Rydberg blockade on a snub cube, at detuning Δ = 6

Among 24 atoms, the blockaded pairs are the path 1–2–…–24, 1–3, 1–4, 1–5, 1–9, 2–9, 2–10, 2–15, 3–16, 3–17, 4–6, 4–17, 5–7, 5–8, 6–23, 6–24, 7–12, 7–24, 8–11, 8–12, 9–11, 10–14, 10–15, 11–13, 12–21, 13–20, 13–21, 14–19, 14–20, 15–19, 16–18, 16–19, 17–23, 18–22, 18–23, 20–22, 21–24, 22–24. No such pair may be doubly excited. In units of half the Rabi frequency, H = −Σ σˣᵢ − Δk on the allowed configurations, where k counts excited atoms and Δ = 6. Bound the lowest energy E₀.

Bounds, including those on Hψ/ψ, ⟨k⟩ and the cliques' levels, are rounded outwards (lower ones down, upper ones up). Widths come from the printed bounds.

Keeping the blockade only inside the cliques {1,4,5}, {2,10,15}, {3,16,17}, {6,7,24}, {8,9,11}, {12,13,21}, {14,19,20}, {18,22,23} enlarges the space, which can only lower the energy. Each clique is then a superatom whose drive grows as √size, with lowest level −(6 + √(36 + 4×3))/2 > −6.465, so E₀ ≥ −8×6.465 = −51.72.

Off-diagonal elements are ≤ 0, so E₀ ≥ min Hψ/ψ for any ψ > 0 (Barta). The N(k) configurations with k excitations leave at most F(k) atoms free to be excited. Take ψ = 2.1ᵏ. Then Hψ/ψ (last column) is lowest for an excited set that leaves the most free:
k | N | such a set | its free atoms | F | −k/2.1 − 6k − 2.1F ≥
0 | 1 | {} | {1…24} | 24 | −50.4
1 | 24 | {1} | {6,7,8,10…24} | 18 | −44.28
2 | 216 | {1,6} | {8,10…22} | 14 | −42.36
3 | 912 | {1,6,8} | {10,13…22} | 11 | −42.53
4 | 1854 | {1,6,8,10} | {13,16…22} | 8 | −42.71
5 | 1680 | {1,6,8,10,13} | {16,17,18,19,22} | 5 | −42.89
6 | 564 | {1,6,8,10,13,22} | {16,17,19} | 3 | −45.16
7 | 48 | {1,6,8,10,13,17,19} | {22} | 1 | −47.44
8 | 3 | {1,6,8,10,13,17,19,22} | {} | 0 | −51.81
So this ψ gives E₀ ≥ −51.81. From above, ψ = 13ᵏ weights the rows by N×169ᵏ, mostly k = 7 (8.6%) and k = 8 (90.8%). The unrounded weights give ⟨k⟩ ≥ 7.901, so E₀ ≤ −(6 + 2/13)⟨k⟩ ≤ −48.62.

Now let ψ be any function of k. Barta gives E₀ ≥ −49.43 if every ratio r(k) = ψ(k+1)/ψ(k) has F(k)r(k) ≤ 49.43 − 6k − k/r(k−1). Rounding each down:
  r(0) = 49.43/24 → 2.059
  r(1) = (49.43 − 6 − 1/2.059)/18 → 2.385
  r(2) = (49.43 − 12 − 2/2.385)/14 → 2.613
  r(3) = (49.43 − 18 − 3/2.613)/11 → 2.752
  r(4) = (49.43 − 24 − 4/2.752)/8 → 2.997
  r(5) = (49.43 − 30 − 5/2.997)/5 → 3.552
  r(6) = (49.43 − 36 − 6/3.552)/3 → 3.913
  r(7) = (49.43 − 42 − 7/3.913)/1 → 5.641
and finally 49.43 − 48 − 8/5.641 ≈ 0.012 ≥ 0. This is a tridiagonal eigenproblem with squared off-diagonals (k+1)F(k) = 24, 36, 42, 44, 40, 30, 21, 8. Rayleigh's upper bound replaces F(k) by its mean (k+1)N(k+1)/N(k), giving 24, 2²×216/24 ≈ 36.0, 3²×912/216 ≈ 38.0, 4²×1854/912 ≈ 32.5, 5²×1680/1854 ≈ 22.7, 6²×564/1680 ≈ 12.1, 7²×48/564 ≈ 4.17, 8²×3/48 ≈ 4.00.

Barta's and Rayleigh's bounds, each optimized separately, with parameters counted after symmetry and widths relative to the 1.299 that driving provably gains below −48:
  ψ(k), from the two tridiagonal eigenvalues (8 parameters): [−49.4208, −48.6362], 60%
  × a factor per free atom (9 parameters, 0.1 s): [−49.3257, −49.1902], 10%
  × second-neighbour pair factors (14 parameters, 0.1 s): [−49.3007, −49.2971], 0.28%
  eigenvector (all 5302 configurations): [−49.2991, −49.2990]

Eigenvectors also give E₀ ≥ −47.3527 at Δ = 5.75 and −51.2496 at 6.25. By concavity in Δ, the ground state's ⟨k⟩ lies between 4(49.299 − 47.3527) = 7.7852 and 4(51.2496 − 49.299) = 7.8024. So a measurement finds one of the 3 maximum independent sets with probability ≥ ⟨k⟩ − 7 ≥ 0.7852 (numerically 0.81).